Bazley against Temple for masses 3, 1 and ∞ and charges −1, −1 and 6

In the 3D continuum (ħ = 1), three particles with masses 3, 1 and ∞ and charges −1, −1 and 6 have
H = p₁²/6 + p₂²/2 + 1/r₁₂ − 6/r₁₃ − 6/r₂₃.
E is the bottom of the spectrum, with particle 3 fixed.

Final and intermediate bounds are rounded outwards (lower ones down, upper ones up). Gaps come from the printed bounds.

1. Bazley's projection. Without 1/r₁₂ the ground state is exp(−18r₁₃ − 6r₂₃), at −54 − 18 = −72, and the next level is 27/2 higher. That alone gives E ≥ −72. The bare ground state has ⟨r₁₂⟩ = 3/36 + 3/12 − (3·18² + 7·18·6 + 3·6²)/(2·24³) = 205/768, so by Cauchy–Schwarz 1/r₁₂ is at least 1/(205/768) times its projector. That lifts this one state and leaves the next level where it is.
E ≥ −72 + min(1/(205/768), 27/2) = −13992/205 ≥ −68.254. It also shows that H's second level is at least −58.5.

2. Unscreened exponents. For ψ = exp(−18r₁₃ − 6r₂₃),
Hψ/ψ = −72 + 1/r₁₂.
1/r₁₃ has mean and standard deviation 18, and 1/r₂₃ has 6, independently. Particle 2's cloud has the potential 1/r − (6 + 1/r)e^(−12r), and ⟨1/r₁₂²⟩ = ∫k dk/((1 + k²/1296)(1 + k²/144))².
⟨1/r₁₂⟩ = 18·6·(18² + 3·18·6 + 6²)/24³ = 5.34375
⟨1/r₁₂²⟩ = 2·108²·360/288² − 8·108⁴·ln(18/6)/288³ ≈ 51.1945, so Var(1/r₁₂) ≈ 22.639
⟨1/(r₁₂r₁₃)⟩ = 18²·6·30/24² = 101.25, so their covariance is about 5.0625
⟨1/(r₁₂r₂₃)⟩ = 6²·18·42/24² = 47.25, so their covariance is about 15.188
H's mean is −72 + 5.34375, between −66.657 and −66.656, so E ≤ −66.656. Its variance, about 22.639, is at most 22.64.
Temple's inequality, mean − variance/(second level − mean), gives E ≥ −66.657 − 22.64/(66.656 − 58.5) ≥ −69.433.

3. Screened exponents. For ψ = exp(−18r₁₃ − 5.2r₂₃),
Hψ/ψ = −67.52 − 0.8/r₂₃ + 1/r₁₂.
1/r₁₃ has mean and standard deviation 18, and 1/r₂₃ has 5.2, independently.
⟨1/r₁₂⟩ = 18·5.2·(18² + 3·18·5.2 + 5.2²)/23.2³ ≈ 4.73608
⟨1/r₁₂²⟩ = 2·93.6²·351.04/296.96² − 8·93.6⁴·ln(18/5.2)/296.96³ ≈ 40.6344, so Var(1/r₁₂) ≈ 18.204
⟨1/(r₁₂r₁₃)⟩ = 18²·5.2·28.4/23.2² ≈ 88.8977, so their covariance is about 3.6483
⟨1/(r₁₂r₂₃)⟩ = 5.2²·18·41.2/23.2² ≈ 37.2564, so their covariance is about 12.629
H's mean is −67.52 − 0.8·5.2 + 4.73608, between −66.944 and −66.943, so E ≤ −66.943. Its variance, about (0.8·5.2)² + 18.204 − 1.6·12.629, is at most 15.31.
Temple's inequality gives E ≥ −66.944 − 15.31/(66.943 − 58.5) ≥ −68.758.

4. Retuned exponents, aimed at Temple's bound. For ψ = exp(−18r₁₃ − 5.5r₂₃),
Hψ/ψ = −69.125 − 0.5/r₂₃ + 1/r₁₂.
1/r₁₃ has mean and standard deviation 18, and 1/r₂₃ has 5.5, independently.
⟨1/r₁₂⟩ = 18·5.5·(18² + 3·18·5.5 + 5.5²)/23.5³ ≈ 4.967974
⟨1/r₁₂²⟩ = 2·99²·354.25/293.75² − 8·99⁴·ln(18/5.5)/293.75³ ≈ 44.52834, so Var(1/r₁₂) ≈ 19.848
⟨1/(r₁₂r₁₃)⟩ = 18²·5.5·29/23.5² ≈ 93.57718, so their covariance is about 4.1536
⟨1/(r₁₂r₂₃)⟩ = 5.5²·18·41.5/23.5² ≈ 40.91761, so their covariance is about 13.594
H's mean is −69.125 − 0.5·5.5 + 4.967974, between −66.908 and −66.907, so E ≤ −66.907. Its variance, about (0.5·5.5)² + 19.848 − 13.594, is at most 13.82.
Temple's inequality gives E ≥ −66.908 − 13.82/(66.907 − 58.5) ≥ −68.552.

Result: −68.254 ≤ E ≤ −66.943. Relative to the trial state's total binding, 66.943, the gaps are 7.6% (no repulsion), 2.0% (Bazley), 3.7% (Temple, unscreened exponents), 2.7% (Temple, screened exponents) and 2.4% (Temple, retuned exponents). A large basis gives −66.982 (uncertified), 1.272 above the lower bound and 0.039 below the upper. By Eckart's inequality, the ground state's weight in exp(−18r₁₃ − 5.2r₂₃) is at least (66.943 − 58.5)/(68.254 − 58.5) ≥ 0.86.

Second case. Three particles with masses 3, 1 and ∞ and charges −1/2, −1 and 6 have
H = p₁²/6 + p₂²/2 + 1/(2r₁₂) − 3/r₁₃ − 6/r₂₃.

1. Bazley's projection. Without 1/(2r₁₂) the ground state is exp(−9r₁₃ − 6r₂₃), at −27/2 − 18 = −63/2, and the next level is 81/8 higher. That alone gives E ≥ −31.5. The bare ground state has ⟨r₁₂⟩ = 3/18 + 3/12 − (3·9² + 7·9·6 + 3·6²)/(2·15³) ≤ 0.3087, so by Cauchy–Schwarz 1/(2r₁₂) is at least (1/2)/0.3087 times its projector.
E ≥ −63/2 + min((1/2)/0.3087, 81/8) ≥ −29.881. It also shows that H's second level is at least −21.375.

2. Unscreened exponents. For ψ = exp(−9r₁₃ − 6r₂₃),
Hψ/ψ = −31.5 + 1/(2r₁₂).
1/r₁₃ has mean and standard deviation 9, and 1/r₂₃ has 6, independently. Particle 2's cloud has the potential 1/r − (6 + 1/r)e^(−12r), and ⟨1/r₁₂²⟩ = ∫k dk/((1 + k²/324)(1 + k²/144))².
⟨1/r₁₂⟩ = 9·6·(9² + 3·9·6 + 6²)/15³ = 4.464
⟨1/r₁₂²⟩ = 2·54²·117/45² − 8·54⁴·ln(9/6)/45³ ≈ 34.2819, so Var(1/r₁₂) ≈ 14.355
⟨1/(r₁₂r₁₃)⟩ = 9²·6·21/15² = 45.36, so their covariance is about 5.184
⟨1/(r₁₂r₂₃)⟩ = 6²·9·24/15² = 34.56, so their covariance is about 7.776
H's mean is −31.5 + (1/2)·4.464, or −29.268, so E ≤ −29.268. Its variance, about (1/4)·14.355, is at most 3.589.
Temple's inequality, mean − variance/(second level − mean), gives E ≥ −29.268 − 3.589/(29.268 − 21.375) ≥ −29.723.

3. Screened exponents. For ψ = exp(−8.7r₁₃ − 5.8r₂₃),
Hψ/ψ = −29.435 − 0.1/r₁₃ − 0.2/r₂₃ + 1/(2r₁₂).
1/r₁₃ has mean and standard deviation 8.7, and 1/r₂₃ has 5.8, independently.
⟨1/r₁₂⟩ = 8.7·5.8·(8.7² + 3·8.7·5.8 + 5.8²)/14.5³ = 4.3152
⟨1/r₁₂²⟩ = 2·50.46²·109.33/42.05² − 8·50.46⁴·ln(8.7/5.8)/42.05³ ≈ 32.0345, so Var(1/r₁₂) ≈ 13.414
⟨1/(r₁₂r₁₃)⟩ = 8.7²·5.8·20.3/14.5² = 42.3864, so their covariance is about 4.8442
⟨1/(r₁₂r₂₃)⟩ = 5.8²·8.7·23.2/14.5² = 32.2944, so their covariance is about 7.2662
H's mean is −29.435 − 0.1·8.7 − 0.2·5.8 + (1/2)·4.3152, between −29.308 and −29.307, so E ≤ −29.307. Its variance, about (0.1·8.7)² + (0.2·5.8)² + (1/4)·13.414 − 0.1·4.8442 − 0.2·7.2662, is at most 3.519.
Temple's inequality gives E ≥ −29.308 − 3.519/(29.307 − 21.375) ≥ −29.752.

4. Retuned exponents, aimed at Temple's bound. For ψ = exp(−8.9r₁₃ − 5.9r₂₃),
Hψ/ψ = −4591/150 − 1/(30r₁₃) − 0.1/r₂₃ + 1/(2r₁₂).
1/r₁₃ has mean and standard deviation 8.9, and 1/r₂₃ has 5.9, independently.
⟨1/r₁₂⟩ = 8.9·5.9·(8.9² + 3·8.9·5.9 + 5.9²)/14.8³ ≈ 4.398521
⟨1/r₁₂²⟩ = 2·52.51²·114.02/44.4² − 8·52.51⁴·ln(8.9/5.9)/44.4³ ≈ 33.29080, so Var(1/r₁₂) ≈ 13.944
⟨1/(r₁₂r₁₃)⟩ = 8.9²·5.9·20.7/14.8² ≈ 44.16507, so their covariance is about 5.0182
⟨1/(r₁₂r₂₃)⟩ = 5.9²·8.9·23.7/14.8² ≈ 33.52115, so their covariance is about 7.5699
H's mean is −4591/150 − (1/30)·8.9 − 0.1·5.9 + (1/2)·4.398521, between −29.295 and −29.294, so E ≤ −29.294. Its variance, about ((1/30)·8.9)² + (0.1·5.9)² + (1/4)·13.944 − (1/30)·5.0182 − 0.1·7.5699, is at most 2.998.
Temple's inequality gives E ≥ −29.295 − 2.998/(29.294 − 21.375) ≥ −29.674.

Result: −29.674 ≤ E ≤ −29.307. Relative to the trial state's total binding, 29.307, the gaps are 7.5% (no repulsion), 2.0% (Bazley), 1.4% (Temple, unscreened exponents), 1.5% (Temple, screened exponents) and 1.3% (Temple, retuned exponents). A large basis gives −29.330 (uncertified). By Eckart's inequality, the ground state's weight in exp(−8.7r₁₃ − 5.8r₂₃) is at least (29.307 − 21.375)/(29.674 − 21.375) ≥ 0.955.

Third case. Three particles with masses 3, 1 and ∞ and charges −3/4, −1 and 6 have
H = p₁²/6 + p₂²/2 + 3/(4r₁₂) − 9/(2r₁₃) − 6/r₂₃.

1. Bazley's projection. Without 3/(4r₁₂) the ground state is exp(−27r₁₃/2 − 6r₂₃), at −243/8 − 18 = −387/8, and the next level is 27/2 higher. That alone gives E ≥ −48.375. The bare ground state has ⟨r₁₂⟩ = 3/27 + 3/12 − (3·(27/2)² + 7·(27/2)·6 + 3·6²)/(2·(39/2)³) ≤ 0.2788, so by Cauchy–Schwarz 3/(4r₁₂) is at least (3/4)/0.2788 times its projector.
E ≥ −387/8 + min((3/4)/0.2788, 27/2) ≥ −45.685. It also shows that H's second level is at least −34.875.

2. Unscreened exponents. For ψ = exp(−13.5r₁₃ − 6r₂₃),
Hψ/ψ = −48.375 + 3/(4r₁₂).
1/r₁₃ has mean and standard deviation 13.5, and 1/r₂₃ has 6, independently. Particle 2's cloud has the potential 1/r − (6 + 1/r)e^(−12r), and ⟨1/r₁₂²⟩ = ∫k dk/((1 + k²/729)(1 + k²/144))².
⟨1/r₁₂⟩ = 13.5·6·(13.5² + 3·13.5·6 + 6²)/19.5³ ≈ 5.03869
⟨1/r₁₂²⟩ = 2·81²·218.25/146.25² − 8·81⁴·ln(13.5/6)/146.25³ ≈ 44.6202, so Var(1/r₁₂) ≈ 19.232
⟨1/(r₁₂r₁₃)⟩ = 13.5²·6·25.5/19.5² ≈ 73.3314, so their covariance is about 5.3091
⟨1/(r₁₂r₂₃)⟩ = 6²·13.5·33/19.5² ≈ 42.1775, so their covariance is about 11.945
H's mean is −48.375 + (3/4)·5.03869, between −44.596 and −44.595, so E ≤ −44.595. Its variance, about (9/16)·19.232, is at most 10.82.
Temple's inequality, mean − variance/(second level − mean), gives E ≥ −44.596 − 10.82/(44.595 − 34.875) ≥ −45.710.

3. Screened exponents. For ψ = exp(−13.3r₁₃ − 5.5r₂₃),
Hψ/ψ = −6691/150 − 1/(15r₁₃) − 0.5/r₂₃ + 3/(4r₁₂).
1/r₁₃ has mean and standard deviation 13.3, and 1/r₂₃ has 5.5, independently.
⟨1/r₁₂⟩ = 13.3·5.5·(13.3² + 3·13.3·5.5 + 5.5²)/18.8³ ≈ 4.696253
⟨1/r₁₂²⟩ = 2·73.15²·207.14/146.64² − 8·73.15⁴·ln(13.3/5.5)/146.64³ ≈ 38.94592, so Var(1/r₁₂) ≈ 16.891
⟨1/(r₁₂r₁₃)⟩ = 13.3²·5.5·24.3/18.8² ≈ 66.88928, so their covariance is about 4.4291
⟨1/(r₁₂r₂₃)⟩ = 5.5²·13.3·32.1/18.8² ≈ 36.53982, so their covariance is about 10.710
H's mean is −6691/150 − (1/15)·13.3 − 0.5·5.5 + (3/4)·4.696253, between −44.722 and −44.721, so E ≤ −44.721. Its variance, about ((1/15)·13.3)² + (0.5·5.5)² + (9/16)·16.891 − 0.1·4.4291 − 0.75·10.710, is at most 9.375.
Temple's inequality gives E ≥ −44.722 − 9.375/(44.721 − 34.875) ≥ −45.675.

4. Retuned exponents, aimed at Temple's bound. For ψ = exp(−13.45r₁₃ − 5.7r₂₃),
Hψ/ψ = −111349/2400 − 1/(60r₁₃) − 0.3/r₂₃ + 3/(4r₁₂).
1/r₁₃ has mean and standard deviation 13.45, and 1/r₂₃ has 5.7, independently.
⟨1/r₁₂⟩ = 13.45·5.7·(13.45² + 3·13.45·5.7 + 5.7²)/19.15³ ≈ 4.84032
⟨1/r₁₂²⟩ = 2·76.665²·213.3925/148.4125² − 8·76.665⁴·ln(13.45/5.7)/148.4125³ ≈ 41.3044, so Var(1/r₁₂) ≈ 17.876
⟨1/(r₁₂r₁₃)⟩ = 13.45²·5.7·24.85/19.15² ≈ 69.8728, so their covariance is about 4.7705
⟨1/(r₁₂r₂₃)⟩ = 5.7²·13.45·32.6/19.15² ≈ 38.8465, so their covariance is about 11.257
H's mean is −111349/2400 − (1/60)·13.45 − 0.3·5.7 + (3/4)·4.84032, between −44.700 and −44.699, so E ≤ −44.699. Its variance, about ((1/60)·13.45)² + (0.3·5.7)² + (9/16)·17.876 − 0.025·4.7705 − 0.45·11.257, is at most 7.845.
Temple's inequality gives E ≥ −44.700 − 7.845/(44.699 − 34.875) ≥ −45.499.

Result: −45.499 ≤ E ≤ −44.721. Relative to the trial state's total binding, 44.721, the gaps are 8.2% (no repulsion), 2.2% (Bazley), 2.2% (Temple, unscreened exponents), 2.1% (Temple, screened exponents) and 1.7% (Temple, retuned exponents). A large basis gives −44.753 (uncertified). By Eckart's inequality, the ground state's weight in exp(−13.3r₁₃ − 5.5r₂₃) is at least (44.721 − 34.875)/(45.499 − 34.875) ≥ 0.926.